Ground-state energy in 9 dimensions of matter with the Riesz repulsion 1/r¹³

Identical classical particles lie in 9 dimensions at mean density 1, with the pair energy v(r) = 1/r¹³. Bound e₀, the infimum of the energy per particle e over all periodic configurations, with any cell and any number of particles in it.

Bounds are rounded outwards (lower ones down, upper ones up). Gaps come from the printed bounds.

The potential is a mixture of Gaussians, v = ∫ exp(−τr²) dμ with dμ = τ^(11/2) dτ/Γ(13/2). Each is positive and has a positive transform, so it contributes at least the larger of 0 and [(π/τ)^(9/2) − 1]/2. So split v at τ = π into the narrow part s = Γ(13/2, πr²)/(Γ(13/2) r¹³) and the wide part w, with ŵ(k) = ∫₀^π (π/τ)^(9/2) exp(−π²k²/τ) dμ. Poisson summation gives
e = b + ½ Σ n s(r) + ½ Σ m ŵ(k),
where n is the mean number of partners at distance r, m ≥ 0 is the Bragg intensity at |k| > 0 (1 for each reciprocal vector of a lattice), and transforms use exp(−2πik·x). Both sums are nonnegative, as in Onsager's argument, so e₀ ≥ b = [ŵ(0) − w(0)]/2 ≈ (2.95954 − 0.91063)/2, which rounds down to 1.02445.

The lowest six of 8 crystals, with both sums taken over all shells and their tails bounded:
crystal | first two r (n) | ½ Σ n s | first two k (m) | ½ Σ m ŵ | e, at most
D₉⁺ | 1.414 (144), 1.5 (256) | 0.62693 | 1.414 (144), 1.5 (256) | 0.15624 | 1.8077
A₉⁺² | 1.344 (90), 1.503 (252) | 0.7973 | 1.331 (90), 1.488 (90) | 0.1776 | 1.9994
A₉⁺⁵ | 1.331 (90), 1.488 (90) | 0.8350 | 1.344 (90), 1.503 (252) | 0.1761 | 2.0356
D₉ | 1.309 (144), 1.852 (2034) | 1.3851 | 1.08 (18), 1.527 (144) | 0.2838 | 2.6934
A₉ | 1.244 (90), 1.76 (1260) | 1.9226 | 1.078 (20), 1.438 (90) | 0.3182 | 3.2653
D₉* | 1.08 (18), 1.527 (144) | 3.13477 | 1.309 (144), 1.852 (2034) | 0.25106 | 4.4103

The sums can't both be small. For any radial Schwartz function g, Σ n g(r) − Σ m ĝ(k) = ĝ(0) − g(0), so g ≤ s and ĝ ≥ −ŵ give Cohn and Kumar's bound e₀ ≥ b + [ĝ(0) − g(0)]/2. One shell, the same in r and k, satisfies this identity for every cubic in x = πr² times e⁻ˣ if 8x² − 78x + 143 = 0 and n = m = eˣ/((4/9)x − 1). The larger root is x = 7.302, so r = 1.5246 and n = 660.6. A cubic can thus gain at most (660.6/2)(0.001384 + 0.0003972), which rounds up to 0.589. With x = πr² and y = πk², the transform takes x, x², x³ times e⁻ˣ to 4.5 − y, 24.75 − 11y + y², 160.875 − 107.25y + 19.5y² − y³ times e⁻ʸ. So
g = (0.5555 + 0.1013x + 0.1446x² − 0.01791x³) e⁻ˣ has
ĝ = (1.70892875 + 0.2289475y − 0.204645y² + 0.01791y³) e⁻ʸ.
Interval arithmetic proves both inequalities for this pair, which gains 0.576714375: e₀ ≥ 1.60.

Optimized polynomials, verified in the same way. Gaps are relative to the upper bound. The shells (uncertified) are the first with a weight over 0.001 in the relaxed optimum, the cheapest n, m ≥ 0 that obey Poisson's formula to that degree. No configuration need have them.
degree | r (n) | k (m) | lower bound | gap | seconds
3 | 1.525 (661) | 1.525 (661) | 1.612 | 11% | 0.06
7 | 1.474 (437), 2.114 (7732) | 1.474 (437), 2.114 (7732) | 1.7393 | 3.8% | 0.09
11 | 1.464 (402), 2.053 (5143) | 1.464 (402), 2.053 (5143) | 1.7654 | 2.3% | 0.09
19 | 1.461 (391), 2.032 (4417) | 1.461 (391), 2.032 (4417) | 1.7732 | 1.9% | 0.1
31 | 1.46 (390), 2.03 (4348) | 1.46 (390), 2.03 (4348) | 1.7739 | 1.9% | 0.2
So 1.7739 ≤ e₀ ≤ 1.8077.

On the D₉⁺ crystal, the slack n (s − g)/2 or m (ŵ + ĝ)/2 of the last g is shared as 39.0% at r = 1.414, 22.0% at r = 1.5, 1.7% at r = 2, 19.7% at k = 1.414, 12.8% at k = 1.5, 1.5% at k = 2 and 3.3% farther out.

With the g of degree 31, Σ n (s − g) is at most twice the gap of 0.0338 in any configuration at least as good as the best crystal here. For r ≤ 1.15, s − g ≥ 0.085, so a particle averages at most 0.80 partners there, where an ideal gas has 12. For r ≤ 1.3, s − g ≥ 0.0059, so a particle averages at most 12 partners there, where an ideal gas has 35.